Ground-state bootstrap of coupled anharmonic modes

On the whole of ℝ², with ħ = 1, H = 0.5p_x² + p_y² + V and
  V = −0.5x² + x⁴ − y² + 0.5y⁴ − 0.1x²y² + x³.
Bound the ground energy E₀ on both sides.

Bounds, including derived ones, are rounded outwards (lower ones down, upper ones up). Widths and growth factors come from the printed numbers, and keep two significant digits.

The ground state is invariant under y → −y. The partial derivatives of V are
  V_x = 4x³ − 0.2xy² + 3x² − x
  V_y = −0.2x²y + 2y³ − 2y
Stationarity, ⟨[H, O]⟩ = 0, gives
  O = xp_x: ⟨p_x²⟩ = 4⟨x⁴⟩ − 0.2⟨x²y²⟩ + 3⟨x³⟩ − ⟨x²⟩
  O = yp_y: ⟨p_y²⟩ = −0.1⟨x²y²⟩ + ⟨y⁴⟩ − ⟨y²⟩
  O = p_x: 4⟨x³⟩ − 0.2⟨xy²⟩ + 3⟨x²⟩ − ⟨x⟩ = 0
So E₀ = ⟨ε⟩, with ε = 3x⁴ − 0.3x²y² + 1.5y⁴ + 2.5x³ − x² − 2y².

Every state has ⟨O†O⟩ ≥ 0, and the ground state also has ⟨O†[H, O]⟩ ≥ 0, as O cannot lower its energy. For O = ∂_x + W, with a polynomial W, these are ⟨P⟩ ≥ 0 and ⟨N⟩ ≥ 0, where
  P = xV_x + W² − W_x, N = ½V_xx − 2WV_x + 0.5W_x² + W_y², and likewise in the other variables, with their own ⟨p²⟩ from above as the first term of P.

From below:
  O = ∂_x + 0.4 + 0.5x − 0.4x² + 0.1y²: P₁ = 4.16x⁴ − 0.28x²y² + 0.01y⁴ + 2.6x³ + 0.1xy² − 1.07x² + 0.08y² + 1.2x − 0.34
  O = ∂_y + 0.4y: P₂ = −0.1x²y² + y⁴ − 0.84y² − 0.4
  ε − 0.5P₁ − P₂ = 0.92x⁴ − 0.06x²y² + 0.495y⁴ + 1.2x³ − 0.05xy² − 0.465x² − 1.2y² − 0.6x + 0.57
This equals −0.45 + vᵀGv, where the positive pivots of G's Gaussian elimination show that it is a sum of squares:
  v = (y², x², x, 1), G = [0.495, −0.03, −0.025, −0.6; −0.03, 0.92, 0.6, −0.45; −0.025, 0.6, 0.435, −0.3; −0.6, −0.45, −0.3, 1.02], pivots ≈ 0.50, 0.92, 0.044, 0.031
Hence E₀ ≥ −0.45.

From above:
  O = ∂_x + 2.5x: N₃ = −20x⁴ + x²y² − 15x³ + 11x² − 0.1y² + 3x + 2.625
  O = ∂_y + 2y: N₄ = 0.8x²y² − 8y⁴ − 0.1x² + 11y² + 3
  −ε − 0.2N₃ − 0.2N₄ + 0.2V_x = x⁴ − 0.06x²y² + 0.1y⁴ + 1.3x³ − 0.04xy² − 0.58x² − 0.18y² − 0.8x − 1.125
This equals −1.6 + vᵀGv:
  v = (y², x², x, 1), G = [0.1, −0.03, −0.02, −0.09; −0.03, 1, 0.65, −0.55; −0.02, 0.65, 0.52, −0.4; −0.09, −0.55, −0.4, 0.475], pivots ≈ 0.10, 0.99, 0.097, 0.039
Hence E₀ ≤ 1.6.

Give weight 1 to x and y and weight 2 to each momentum. Both conditions, for all O up to a total weight, and stationarity, for products of two such O, form a semidefinite program in the moments. Its least and greatest ⟨H⟩ bound E₀, and its duals are checked exactly. The width between the bounds is relative to the zero-point energy, E₀ − min V ≈ 1.67.

constraints | free moments | lower | upper | width | seconds
⟨V⟩ with position moments only | 8 | −1.1099 | none | — | 0.01
weight 2, without ⟨O†[H, O]⟩ ≥ 0 | 7 | −0.38 | none | — | 0.02
weight 2 (8 operators) | 10 | −0.38 | 1.34 | 1.0 | 0.02
weight 3 (16 operators) | 20 | 0.533 | 0.79 | 0.15 | 0.04
weight 4 (30 operators) | 30 | 0.55915 | 0.573 | 0.0083 | 0.1
weight 5 (50 operators) | 48 | 0.5593499 | 0.559415 | 3.9×10⁻⁵ | 0.4
weight 6 (80 operators) | 65 | 0.55935119 | 0.55935186 | 4.0×10⁻⁷ | 2
weight 7 (120 operators) | 93 | 0.55935121 | 0.55935123 | 1.2×10⁻⁸ | 8

Trial states give E₀ ≤ 0.55983 (Hartree product) and E₀ ≤ 0.55935122 (44 oscillator states a variable). The bootstrap's upper bound passes the first at weight 5.

With constraints left out at weight 5, each bound's distance from the opposite end of the best interval, [0.55935121, 0.55935122], grows by the factor in brackets:

restriction | lower | upper
momenta appear in no product | 0.528 (×24000) | 1.08 (×8200)
no product of two momenta | 0.55907 (×210) | 0.5643 (×78)
no O above weight 2 mixes variables | 0.55883 (×390) | 0.5612 (×29)
⟨O†O⟩ only to weight 4 | 0.559333 (×14) | 0.5630 (×57)
no O of weight 5 acts on x | 0.559264 (×66) | 0.5626 (×51)

The same constraints bound other means. The further columns are uncertified.

mean of | certified at weight 5 | a loose optimum at weight 2, without ⟨O†[H, O]⟩ ≥ 0 | Hartree product state
x | [−0.47755, −0.47751] | −0.33 | −0.48
x² | [0.58373, 0.58377] | 0.74 | 0.58
y² | [0.68675, 0.68679] | 1.24 | 0.69
x²y² | [0.41051, 0.41059] | 0.92 | 0.40
x⁴ | [0.78822, 0.78827] | 0.82 | 0.79
p_x² | [0.76523, 0.76527] | 0.39 | 0.77

O = y − 0.02xy + 0.01x²y − 0.07y³ has zero mean, ⟨O[H, O]⟩ ≤ 0.789 and ⟨O²⟩ ≥ 0.56, so E₁ − E₀ ≤ 1.409 (diagonalization gives 1.357). The variance of y is at least 0.686, so the dipole sum rule makes its polarizability at least 2 × 0.686² ≥ 0.941. The harmonic approximation min V + ½Σω, with min V ≈ −1.110 and ω ≈ 2.34, 3.00, gives 1.56, which is provably too high.